Is there a complete gap above band 1 of a rectangular lattice with plane group pm?

An atom in the infinite continuum has H = −∇² + V with

V = −0.6 cos x − 0.3 sin y − 0.5 cos x cos y.

The coordinates are the phases bᵢ·r of the cell's reciprocal basis, so ∇² = ∂x² + 1.5∂y², with energies in units of ħ²b₁²/2m. Reciprocal vectors G = (h, j) have integer entries, and |G|² = h² + 1.5j². Bound Δ = min E₂(k) − max E₁(k), over the whole Brillouin zone of the primitive cell.

Bounds are rounded outwards (lower ones down, upper ones up), and squared distances are rounded up. Percentages and bounds on Δ come from the printed numbers, unless marked “before rounding” or “by slope”.

Term by term V ≥ −(0.6×1 + 0.3×1 + 0.5×1) = −1.4, and subdividing the cell proves V ≥ v = −1.19. Treated as separate oscillators (uncertified), the wells give Δ ≈ 1.3.

well at (in units of π) | per primitive cell | V | curvatures κ | quanta √(2κ) | lowest level
(0, 0.17) | 1 | −1.18 | 0.875, 1.03 | 1.32, 1.44 | 0.20

Symmetry and time reversal leave 1/4 of the zone, a quadrilateral with corners Γ = (0, 0), X = (1/2, 0), Y = (0, 1/2) and S = (1/2, 1/2), where |k|² ≤ 5/8. Plane waves up to a cutoff give upper bounds. On the rest H(k) ≥ d(G) = (|G| − |k|max)² − 1.19. If every d exceeds 1, subtracting Σ V|G⟩⟨G|V/(d − 1) over them (Schur) gives a lower matrix, whose levels below 1 are lower bounds at every k. Where a coarse search puts the edges, the two matrices give:

G² up to | waves | least d | E₁ at S | E₂ at Y
4 | 11 | (√5.5 − 0.791)² − 1.19 ≈ 1.2 | [−0.235, 0.075] | [0.315, 0.380]
9 | 23 | (√10 − 0.791)² − 1.19 ≈ 4.4 | [0.0490, 0.0510] | [0.36875, 0.36914]
17.5 | 51 | (√22 − 0.791)² − 1.19 ≈ 14.0 | [0.049788, 0.049789] | [0.368944, 0.368945]

With 51 waves, the symmetry points and corners show that Δ ≤ 0.369 − 0.049 = 0.32:

k | levels for V = 0 | E₁ | E₂
Γ | 0, 1 (×2) | [−0.220, −0.219] | [0.933, 0.934]
X | 1/4 (×2) | [−0.155, −0.154] | [0.448, 0.449]
Y | 3/8 (×2) | [−0.003, −0.002] | [0.368, 0.369]
S | 5/8 (×4) | [0.049, 0.050] | [0.477, 0.478]

In between, use that H(k) − |k|² is affine in k. Cut the domain into six cells and freeze the lowest state of each centre. Its energy is at least E₁ and convex in k, so the corners prove E₁ ≤ 0.139:

corners | top Ritz value there
Γ, Y, (1/4, 1/4) | −0.193, 0.108, −0.095
Γ, X, (1/4, 1/4) | −0.176, −0.076, −0.103
(1/4, 1/4), Y, (1/4, 1/2) | −0.051, 0.046, 0.060
(1/4, 1/4), (1/4, 1/2), S | −0.044, 0.060, 0.121
(1/4, 1/4), X, (1/2, 1/4) | −0.072, −0.134, −0.062
(1/4, 1/4), (1/2, 1/4), S | −0.065, −0.059, 0.139

For E₂, cut the domain afresh, and in each cell add to the lower matrix a large multiple of the projector on the centre's lowest state. That has rank one, so the least eigenvalue μ is still at most E₂. For any point c, μ − |k − c|² is concave in k, so its least value at the corners bounds the whole cell. With rounded entries this gives E₂ ≥ 0.302:

corners | μ there | c | squared distance to c | least difference
Γ, (0, 1/4), (1/4, 1/4) | 0.929, 0.673, 0.628 | (0.22, 0.25) | 0.143, 0.049, 0.001 | 0.624
Γ, X, (1/4, 1/4) | 0.895, 0.376, 0.639 | X | 0.250, 0, 0.157 | 0.376
(0, 1/4), Y, (1/8, 3/8) | 0.654, 0.315, 0.475 | Y | 0.094, 0, 0.040 | 0.315
(0, 1/4), (1/8, 3/8), (1/4, 1/4) | 0.673, 0.467, 0.637 | (1/8, 3/8) | 0.040, 0, 0.040 | 0.467
(1/4, 1/4), Y, S | 0.616, 0.339, 0.439 | (0.15, 0.5) | 0.104, 0.023, 0.123 | 0.316
(1/4, 1/4), X, S | 0.615, 0.437, 0.366 | (0.5, 0.3) | 0.067, 0.135, 0.060 | 0.302

Conversely, E₁ ≥ 0.04978837 at S and E₂ ≤ 0.36894434 at Y, so Δ ≤ 0.31915597. The slack is the distance to that, as a share of its size. Now bisect the worst cell repeatedly, each half keeping its parent's bound if that is better. Here the corner values and distances aren't rounded. For comparison, the last column uses only that √(E + 1.19) has slope at most 1 in k, with at least as many cells.

cells | max E₁ ≤ | min E₂ ≥ | Δ ≥ | slack | time | Δ ≥, by slope
2 + 2 | 0.246 | 0.268 | 0.022 | 93% | 16 ms | −1.479
6 + 6 | 0.139 | 0.305 | 0.166 | 48% | 72 ms | −0.706
24 + 24 | 0.0539 | 0.3682 | 0.3143 | 1.5% | 0.3 s | −0.121
100 + 100 | 0.04978877 | 0.36894429 | 0.31915552 | 0.00014% | 1.3 s | 0.191

So 0.31915552 ≤ Δ ≤ 0.31915597, and the gap is complete. Before rounding, the cutoff's uncertainty in the two levels behind the upper bound makes up 92% of this interval. Discarding the cells whose bounds rule them out puts the maximum within 0.004 of S and the minimum within 0.002 of Y, up to symmetry, so the gap is indirect. The oscillator estimate is about 4.1 times the gap.

The same proof at other depths gives:

V scaled by | max E₁ | min E₂ | Δ
0.25 | [0.495, 0.496] | [0.318, 0.319] | [−0.178, −0.176]
0.5 | [0.355, 0.357] | [0.374, 0.375] | [0.017, 0.020]
0.75 | [0.206, 0.208] | [0.390, 0.392] | [0.182, 0.186]
1 | [0.04978837, 0.04978877] | [0.36894429, 0.36894434] | [0.31915552, 0.31915597]

The gap opens between 0.25 and 0.5 times this depth.